The best shape of cluster for the ionic t–V model on the hyperhoneycomb lattice at n = 1/2

Spinless fermions move on an infinite three-dimensional lattice with sites A, B, C and D in each cell. Each cell's bonds, with the far end's cell offset in brackets, are of two types:
  α (zigzag chains): A–B, C–D, B–A(1,0,0), D–C(0,1,0)
  β (between chains): B–C, D–A(0,0,1)
Each site has three bonds.

  H = Σ_bonds [−t T_ij + V q_i q_j] + Σ_sites ε q_i,

with T_ij = c†_i c_j + h.c. and q_i = n_i − ½. Here t = 1 and V = −1; ε = −0.25 on A and C; ε = 0.25 on B and D. There are n = 1/2 fermions per site, or 2 per cell, and e is the ground-state energy per site.

Which of these clusters of seven sites gives the highest lower bound on e? Sites are named by position, so B100 is site B of cell (1,0,0).
  (a) B000 C000 D000 C010 D010 C020 D020
  (b) A000 B000 A100 B100 A200 B200 C200
  (c) B000 C000 D000 B010 C010 A100 B100
  (d) A000 B000 C000 D000 A001 C010 A100
  (e) B001 B100 C100 D100 A101 B101 C110
  (f) A000 B000 C000 D000 A010 B010 C010
  (g) A000 B000 C000 D000 B010 C010 A100
  (h) B000 C000 D000 A100 B100 C100 D100
  (i) B010 C010 D100 A110 B110 C110 D110

Bounds are rounded outwards (lower ones down, upper ones up), and a tiny safety margin can shift even round values. Gaps come from the printed numbers.

Averaging a ground state over the lattice's symmetries keeps its energy and gives equivalent terms equal means. The equivalent sites are A ~ C and B ~ D. So if a cluster operator h has the same total coefficient, for each type of term, as one cell of H − μ Σ q_i, then 4e = ⟨h⟩, which is at least the lowest level λ of h over all sectors of particle number. Each bound has its own best μ, and a cluster's means refer to a mixture of the lowest states of h with the right density. A cell has four α bonds and two β bonds, so with the sites numbered as listed, equal weights are:
cluster | bonds | shape | weight of a bond (α, β) | of a site (A, B)
(a) | α 23 34 45 56 67, β 12 | path | 4/5, 2 | 2/3, 1/2
(b) | α 12 23 34 45 56, β 67 | path | 4/5, 2 | 1/2, 2/3
(c) | α 16 23 35 67, β 12 45 | path | 1, 1 | 2/3, 1/2
(d) | α 12 27 34 46, β 23 45 | tree | 1, 1 | 2/5, 1
(e) | α 15 34 47 56, β 23 45 | tree | 1, 1 | 2/3, 1/2
(f) | α 12 34 47 56, β 23 67 | path | 1, 1 | 1/2, 2/3
(g) | α 12 27 34 46, β 23 56 | tree | 1, 1 | 1/2, 2/3
(h) | α 14 23 45 67, β 12 56 | path | 1, 1 | 2/3, 1/2
(i) | α 14 36 45 67, β 12 56 | tree | 1, 1 | 2/3, 1/2

Upper bounds come from trial states. Uncorrelated sites, filled at random so as to minimize just the on-site terms, have energy 0.25. A Hartree–Fock state with about equal densities on equivalent sites gives e ≤ −0.6779. Separate rods holding 5/6 of the bonds, in matrix-product states of bond dimension 50, give e ≤ −0.6176. A gap is the distance from a lower bound to −0.6779, relative to the energy 0.25 + 0.6779 = 0.9279 gained over the uncorrelated sites.

Each bound is at its best μ. N lists the particle numbers in one optimal mixture, with uncertified probabilities.
cluster | equal weights | optimized weights | gap | N | seconds
(a) | −0.8887 | −0.8651 | 20% | 3 (0.54), 4 (0.46) | 0.2
(b) | −0.8887 | −0.8651 | 20% | 3 (0.46), 4 (0.54) | 0.2
(c) | −0.8578 | −0.8450 | 18% | 3 (0.54), 4 (0.46) | 0.2
(d) | −0.7670 | −0.7631 | 9.2% | 2 (0.46), 5 (0.54) | 0.2
(e) | −0.8144 | −0.7627 | 9.1% | 2 (0.105), 3 (0.438), 4 (0.352), 5 (0.105) | 0.2
(f) | −0.8578 | −0.8451 | 18% | 3 (0.46), 4 (0.54) | 0.1
(g) | −0.8254 | −0.7701 | 9.9% | 2 (0.25), 3 (0.20), 4 (0.30), 5 (0.25) | 0.2
(h) | −0.8578 | −0.8451 | 18% | 3 (0.54), 4 (0.46) | 0.1
(i) | −0.8254 | −0.7701 | 9.9% | 2 (0.25), 3 (0.30), 4 (0.20), 5 (0.25) | 0.2

Cluster (e) is best after optimization, while with equal weights (d) is best.

The weights of (b), at μ = −0.09, round to
  h = −0.15 T_12 − 0.32 T_23 − 0.64 T_34 − 1.02 T_45 − 1.87 T_56 − 2 T_67 − 0.15 q_1 q_2 − 0.38 q_2 q_3 − 0.57 q_3 q_4 − 1.19 q_4 q_5 − 1.71 q_5 q_6 − 2 q_6 q_7 − 0.01 q_1 − 0.06 q_3 − 0.18 q_5 − 0.07 q_7 + 0.05 q_2 + 0.17 q_4 + 0.46 q_6.
With 0, 1, 2, … fermions the lowest levels are about −1.68, −2.93, −3.35, −3.460, −3.461, −3.32, −2.82, −1.32. The proved minimum gives e ≥ −3.4606/4 ≥ −0.8652. A separate certificate, not shown, has less rounded coefficients, and its own minimum over all particle numbers gives −0.8651.

For (e), at μ = −0.01, h is the sum over rows of the coefficient times the average of the operators.
operators | equal share | mean at equal shares (uncertified) | optimized coefficient, rounded
T_ij on α bonds, total −4:
  T_15, T_56 | 1/2 | 0.63 | −1.86
  T_34 | 1/4 | 0.50 | −1.08
  T_47 | 1/4 | 0.74 | −1.06
T_ij on β bonds, total −2:
  T_23 | 1/2 | 0.83 | −0.08
  T_45 | 1/2 | 0.40 | −1.92
q_i q_j on α bonds, total −4:
  q_1 q_5, q_5 q_6 | 1/2 | −0.08 | −1.94
  q_3 q_4 | 1/4 | −0.04 | −1.04
  q_4 q_7 | 1/4 | −0.13 | −1.02
q_i q_j on β bonds, total −2:
  q_2 q_3 | 1/2 | −0.17 | −0.24
  q_4 q_5 | 1/2 | −0.02 | −1.76
q_i on A and C, total −0.48:
  q_3 | 1/3 | 0.05 | −0.06
  q_5 | 1/3 | 0.03 | −0.37
  q_7 | 1/3 | 0.11 | −0.05
q_i on B and D, total 0.52:
  q_1, q_6 | 1/2 | −0.06 | 0.1
  q_2 | 1/4 | −0.10 | 0.01
  q_4 | 1/4 | −0.03 | 0.41
The levels are about −1.52, −2.72, −3.054, −3.051, −3.053, −3.052, −2.72, −1.48. The proved minimum gives e ≥ −3.0545/4 ≥ −0.7637. A separate certificate with less rounded coefficients gives −0.7627. Equal weights let ⟨T_23⟩ exceed ⟨T_45⟩ by 0.43, and the optimum brings both to about 0.56.

The gap 0.0848 of (e) splits among the terms of H by the difference of their uncertified means:
term | coefficient per site | mean in the bound | in the best trial state | part of the gap
T_ij on α bonds | −1 | 0.568 | 0.508 | 0.060
T_ij on β bonds | −0.5 | 0.557 | 0.517 | 0.020
q_i q_j on α bonds | −1 | −0.065 | −0.068 | 0.003
q_i q_j on β bonds | −0.5 | −0.059 | −0.070 | 0.006
q_i on A and C | −0.125 | 0.043 | 0.056 | −0.002
q_i on B and D | 0.125 | −0.043 | −0.056 | −0.002

Two shapes can share H, each adding its own λ. Pairing (e) with (d) gives −0.7605, and pairing it with (a), (b), (c), (f), (g), (h) or (i) gains nothing at this precision.

Result: −0.7605 ≤ e ≤ −0.6779, a gap of 8.9%. The lower bound comes from pairing (e) with (d), by a separate certificate that is not shown.

With V set to zero, the optimized bounds become (a) −1.0244, (b) −1.0244, (c) −0.9896, (d) −0.8588, (e) −0.8751, (f) −0.9899, (g) −0.8751, (h) −0.9899 and (i) −0.8751, so now (d) is best.